The spin of six strongly repelling electrons on a seven-site cluster with 13 bonds

The seven sites have one orbital each, and the 13 bonds are 1–2–…–7, 1–7, 2–6, 2–7, 3–6, 3–7, 4–6 and 4–7. The Hamiltonian is H = −t Σ hᵢⱼ + U Σ nᵢ↑nᵢ↓, where hᵢⱼ = Σσ (c†ᵢσ cⱼσ + h.c.) hops along a bond. Here t = −1, so energies are in units of |t|.

This finite Hubbard model holds six electrons, and E(S) is its lowest energy with total spin S. Which spin does the ground state have at large U, and from which U on can that be proved?

Each U that suffices for the proof is rounded up, as are bounds marked ≤, and any U up to which a trial state wins is rounded down. Ratios and percentages come from the printed numbers.

The one-electron levels are −1.801938, −1.777326, −1.255609, −0.445042, 0, 1.246980 and 4.032934. The fully polarized state fills the lowest six, for an energy of −4.0329 at any U. There is one hole, and the product of the matrix elements −t is positive around every loop, so Nagaoka's theorem puts that state among the lowest at U = ∞. Let T be the hopping, P project on states with no doubly occupied site, and Q = 1 − P. At U = ∞ only PTP is left.

S | multiplets in P | in Q | lowest of T | lowest of PTP
0 | 35 | 455 | −9.6697 | −3.5006
1 | 63 | 525 | −8.8592 | −3.8437
2 | 35 | 105 | −7.0819 | −3.9619
3 | 7 | 0 | −4.0329 | −4.0329

The septet wins at U = ∞, and since that state feels no repulsion, its energy E* ≈ −4.0329 is an upper bound at every U. For another spin, let γ be the height of PTP above E*, and κ the depth of T below E*, so that Q(H − E*)Q ≥ U − κ. With B = QTP, the Schur complement shows that this spin lies above E* once U > κ + ‖B(PTP − E*)⁻¹B†‖, and more crudely once U > κ + ‖B‖²/γ. For S = 2 the crude value is about 3.0490 + 16.85/0.0710. Keeping all of QHQ gives the exact U at which the spin passes E*. Each value is rounded up and verified (0.3 s in all), and covers every larger U.

S | κ | γ | ‖B‖² | U that suffices: crude | with the resolvent | with all of QHQ
0 | 5.6368 | 0.5323 | 26.03 | 54.6 | 29.9 | 23.1
1 | 4.8263 | 0.1892 | 23.40 | 129 | 47.1 | 41
2 | 3.0490 | 0.0710 | 16.85 | 241 | 48.2 | 44

So the ground state is a septet for every U ≥ 44. The crude test asks for 5.5 times that, and the resolvent for 1.10 times. Trial states show where full polarization fails. Moving the top electron to the lowest orbital with its spin reversed gains 3.0489, and costs U times the double occupancy Σ⟨nᵢ↑⟩⟨nᵢ↓⟩ = 2×0.6838×0.1746 + 2×0.6751×0.0538 + 2×0.7304×0.2716 ≈ 0.708. A Gutzwiller factor g on the doubly occupied amplitudes trades one for the other.

g | ⟨T⟩ − E* ≤ | double occupancy ≤ | beats E* for U <
1 | −3.0489 | 0.70816 | 4.30
0.7 | −2.8786 | 0.54317 | 5.29
0.5 | −2.4046 | 0.37758 | 6.36
0.3 | −1.3836 | 0.17925 | 7.71
0.2 | −0.6333 | 0.08848 | 7.15
0.1 | 0.2256 | 0.02370 | never

The best state with one reversed spin beats E* up to U = 43.9. The threshold for full polarization therefore lies between 43.9 and 44. The table's best Gutzwiller state gets to 18% of the latter. Uncertified values of E(S) − E*, for the spins that depend on U, are:

U | S = 0 | S = 1 | S = 2
1 | −4.417 | −3.737 | −2.391
2 | −3.458 | −2.883 | −1.849
5 | −1.760 | −1.437 | −0.910
10 | −0.700 | −0.628 | −0.409
20 | −0.082 | −0.207 | −0.144
50 | 0.290 | 0.035 | 0.009
100 | 0.412 | 0.113 | 0.040

Other electron numbers N < 7 go the same way.

N | E* | other S | κ | γ | ‖B‖² | U with the resolvent | with all of QHQ
2 | −3.5793 (S = 1) | 0 | 0.0246 | 0.3177 | 16.81 | 3.73 | 0.13
3 | −4.8349 (S = 3/2) | 1/2 | 0.5463 | 0.2033 | 18.50 | 9.9 | 5.92
4 | −5.2799 (S = 2) | 0 | 1.8786 | 0.2161 | 23.87 | 23.5 | 19
4 | the same | 1 | 1.3569 | 0.0551 | 18.87 | 51.7 | 47.9
5 | −5.2799 (S = 5/2) | 1/2 | 3.1342 | 0.3041 | 24.66 | 23.3 | 18.2
5 | the same | 3/2 | 1.8020 | 0.1432 | 18.83 | 22 | 18.1